A ring of 25 squares around 1/3 of a flux quantum

· · · A B C ·
D E F G H I ·
J K ○ ○ L M ·
N O P Q R S T
· U V W X Y ·

A flux f = 1/3 threads the hole ○, and the lettered unit squares are field-free, with Neumann walls. Bound the lowest eigenvalue λ₁ of the continuum magnetic Laplacian.

Bounds, including those on the difference between two levels, are rounded outwards (lower ones down, upper ones up). Gaps and that difference come from the printed bounds.

For an upper bound, let ψ have constant modulus, and let its phase change only across the strips from the hole to the outside: F of length 1; AG, JK, LM, PV and QW of length 2. They add like resistors, to Σ1/length = 7/2, so λ₁ ≤ (2π/3)²/(25×7/2) ≤ 0.0502.

From below, split ψ into its means on the squares and a remainder, which costs at least π². That gives 1/λ₁ ≤ 1/a + 1/π², where a is the lowest level of the squares' graph Laplacian, with the phase 2π/3 on OP and UV. Less 0.0237, that matrix has these Gaussian pivots:

square | neighbours | diagonal | pivot
A | B G | 1.9763 | 1.976
B | A C H | 2.9763 | 2.470
C | B I | 1.9763 | 1.571
D | E J | 1.9763 | 1.976
E | D F K | 2.9763 | 2.470
F | E G | 1.9763 | 1.571
G | A F H | 2.9763 | 1.704
H | B G I L | 3.9763 | 2.539
I | C H M | 2.9763 | 1.608
J | D K N | 2.9763 | 2.324
K | E J O | 2.9763 | 1.690
L | H M R | 2.9763 | 2.391
M | I L S | 2.9763 | 1.596
N | J O | 1.9763 | 1.357
O | K N P U | 3.9763 | 2.057
P | O Q V | 2.9763 | 2.490
Q | P R W | 2.9763 | 2.575
R | L Q S X | 3.9763 | 2.969
S | M R T Y | 3.9763 | 2.717
T | S | 0.9763 | 0.608
U | O V | 1.9763 | 1.373
V | P U W | 2.9763 | 1.402
W | Q V X | 2.9763 | 1.400
X | R W Y | 2.9763 | 1.411
Y | S X | 1.9763 | 0.0015

All 25 are positive, so a > 0.0237 and λ₁ ≥ 0.0236. On Crouzeix–Raviart triangles of diameter h:

h | edges | Liu's bound | linear Ritz | gap/Ritz | time
1 | 165 | 0.0253 | 0.0310 | 18% | 20 ms
1/2 | 630 | 0.0268 | 0.0291 | 7.9% | 40 ms
1/4 | 2460 | 0.02749 | 0.02838 | 3.1% | 80 ms
1/8 | 9720 | 0.02775 | 0.02811 | 1.3% | 0.5 s

Given Liu's bound on a higher level, Lehmann–Goerisch with quartic elements encloses two.

f | graph bound | given | λ₁ | λ₂ | strips' bound
1/10 | 0.00222 | λ₃ ≥ 0.315 | 0.002623 to 0.002624 | 0.1891 to 0.1893 | 2π²/4375 ≤ 0.00452
1/5 | 0.00885 | λ₃ ≥ 0.346 | 0.01039 to 0.01040 | 0.1600 to 0.1601 | 8π²/4375 ≤ 0.0181
3/10 | 0.0193 | λ₃ ≥ 0.379 | 0.02288 to 0.02289 | 0.1289 to 0.1290 | 18π²/4375 ≤ 0.0407
1/3 | 0.0236 | λ₃ ≥ 0.389 | 0.02792 to 0.02793 | 0.1191 to 0.1192 | 8π²/1575 ≤ 0.0502
2/5 | 0.0326 | λ₃ ≥ 0.406 | 0.03867 to 0.03868 | 0.1012 to 0.1013 | 32π²/4375 ≤ 0.0722
9/20 | 0.0386 | λ₃ ≥ 0.413 | 0.04600 to 0.04601 | 0.09082 to 0.09084 | 81π²/8750 ≤ 0.0914
1/2 | 0.0414 | λ₃ ≥ 0.416 | 0.04939 to 0.04941 | 0.08640 to 0.08641 | 2π²/175 ≤ 0.113

At f = 1/2 they avoid crossing by 0.0369 to 0.0371, and the lower quartic state has these probabilities, in percent and uncertified:

  ·   ·   · 2.9 4.0 4.8   ·
0.8 0.3 0.3 2.2 4.2 5.1   ·
1.3 1.2   ○   ○ 5.4 5.9   ·
2.1 2.7 4.1 5.4 6.2 6.7 7.2
  · 3.7 4.6 5.6 6.4 6.9   ·